Free energy of a spin-1 Heisenberg cluster of seven sites

Quantum spins a, b, c, d, e, f, g of size 1 have H = ΣJ S·S′ = a·b + a·e + b·c + b·g + c·d + d·e + d·f + e·f + f·g. With ħ and Boltzmann's constant 1, bound F = −T ln Z at T = 2.

Bounds are rounded outwards (lower ones down, upper ones up), and the gaps between them come from the printed numbers.

There are 3⁷ = 2187 states. With X = S(S + 1) = 2, the means mₙ of Hⁿ over them are m₁ = 0, m₂ = ΣJ²XX′/3 = (9×2²)/3 = 12 and, with one triangle, def, m₃ = (2/3)ΣΠ(JX) − ΣJ³XX′/6 = (2/3)(8) − 36/6 = −2/3. Exact integer traces give the next ones as 376, 70/3, 155608/9, 20342/3.

Adding angular momenta, a·(b + e) ≥ −3, c·(b + d) ≥ −3, g·(b + f) ≥ −3 and (d·e + d·f + e·f) ≥ −3, so H ≥ −12. Parallel spins give the ceiling 9.

Z/2187 is the mean over the spectrum of φ(x) = exp(−(1/2)x), whose derivatives alternate in sign. A Gauss, Radau or Lobatto rule replaces the spectrum by a few weighted nodes with the same first K moments. It fixes none, one or both of those two ends as nodes, and the others are the roots of an orthogonal polynomial. By Hermite's remainder it overestimates Z if it has a node at −12, and otherwise underestimates it.
K = 2: Radau gives (1/13) φ(−12) + (12/13) φ(1) ≈ 31.03 + 0.56, so F ≥ −22.287.
   Radau gives (27/31) φ(−4/3) + (4/31) φ(9) ≈ 1.6964 + 0.0014, so F ≤ −16.439.
K = 3: Lobatto gives 0.03557 φ(−12) + 0.8810 φ(−53/144) + (788/9443) φ(9) ≈ 14.35 + 1.06 + 0.0009, so F ≥ −20.851.
   Gauss, from the roots of 18x² + x − 216, gives 0.4960 φ(−3.492) + 0.5040 φ(3.436) ≈ 2.843 + 0.090, so F ≤ −17.532.
K = 4: Radau, from the roots of 3546x² − 6066x − 36289, gives 0.011447 φ(−12) + 0.6012 φ(−2.456) + 0.38735 φ(4.167) ≈ 4.618 + 2.053 + 0.048, so F ≥ −19.191.
   Radau, from the roots of 3753x² + 9603x − 32510, gives 0.33922 φ(−4.4886) + 0.6258 φ(1.930) + 0.03500 φ(9) ≈ 3.200 + 0.238 + 0.0004, so F ≤ −17.850.
K = 5: Lobatto, from the roots of 196343x² + 190941x − 1815434, gives 0.005332 φ(−12) + 0.4355 φ(−3.566) + 0.5331 φ(2.593) + 0.02605 φ(9) ≈ 2.151 + 2.590 + 0.146 + 0.0003, so F ≥ −18.554.
   Gauss, from the roots of x³ − 0.22513x² − 31.346x + 3.3682, gives 0.19928 φ(−5.5413) + 0.6173 φ(0.1074) + 0.1834 φ(5.659) ≈ 3.1823 + 0.5850 + 0.0108, so F ≤ −18.039.
K = 6: Radau, from the roots of x³ − 2.478643x² − 27.49085x + 26.43020, gives 0.002302544 φ(−12) + 0.2833241 φ(−4.65204) + 0.5837258 φ(0.913880) + 0.1306476 φ(6.21681) ≈ 0.929 + 2.900 + 0.370 + 0.006, so F ≥ −18.254.
   Radau, from the roots of x³ + 3.5867x² − 21.592x − 29.651, gives 0.1250 φ(−6.275) + 0.52999 φ(−1.2117) + 0.3290 φ(3.900) + 0.01599 φ(9) ≈ 2.881 + 0.971 + 0.047 + 0.0002, so F ≤ −18.102.

Twenty traces took 4 s. Gaps are relative to −T ln 2187 − F, which is 2.75 at the last row's midpoint, and K = 11 is skipped.
K | F ≥ | F ≤ | gap
6 | −18.254 | −18.102 | 5.5%
7 | −18.164 | −18.124 | 1.5%
8 | −18.1407 | −18.1308 | 0.36%
9 | −18.1344 | −18.1323 | 0.076%
10 | −18.13323 | −18.13280 | 0.016%
12 | −18.132903 | −18.132889 | 0.00051%
13 | −18.1328930 | −18.1328912 | 6.5×10⁻⁵%
For the lower bound at K = 6, the bond-by-bond floor −18 gives −18.601, and the floor −9.00 from a certified diagonalization gives −18.176.

The susceptibility has χT = tr M²e^(−H/T)/Z, with M = ΣSᶻ. The same rules bound that trace, on the spectrum weighted by M², and it is divided by the opposite bound on Z. The mean of M² over all states is ΣX/3 = 14/3, that of M²H is (2/9)ΣJXX′ = 8, and higher powers of H give 628/9, 2612/9, 71284/27, 411676/27. With K = 12:
T | F ≥ | F ≤ | χT ≥ | χT ≤
8 | −62.270 | −62.269 | 3.771 | 3.772
4 | −32.231 | −32.230 | 3.072 | 3.073
2 | −18.133 | −18.132 | 2.134 | 2.135
1 | −12.241 | −12.232 | 1.25 | 1.29
1/2 | −10.67 | −10.06 | 0.20 | 4.37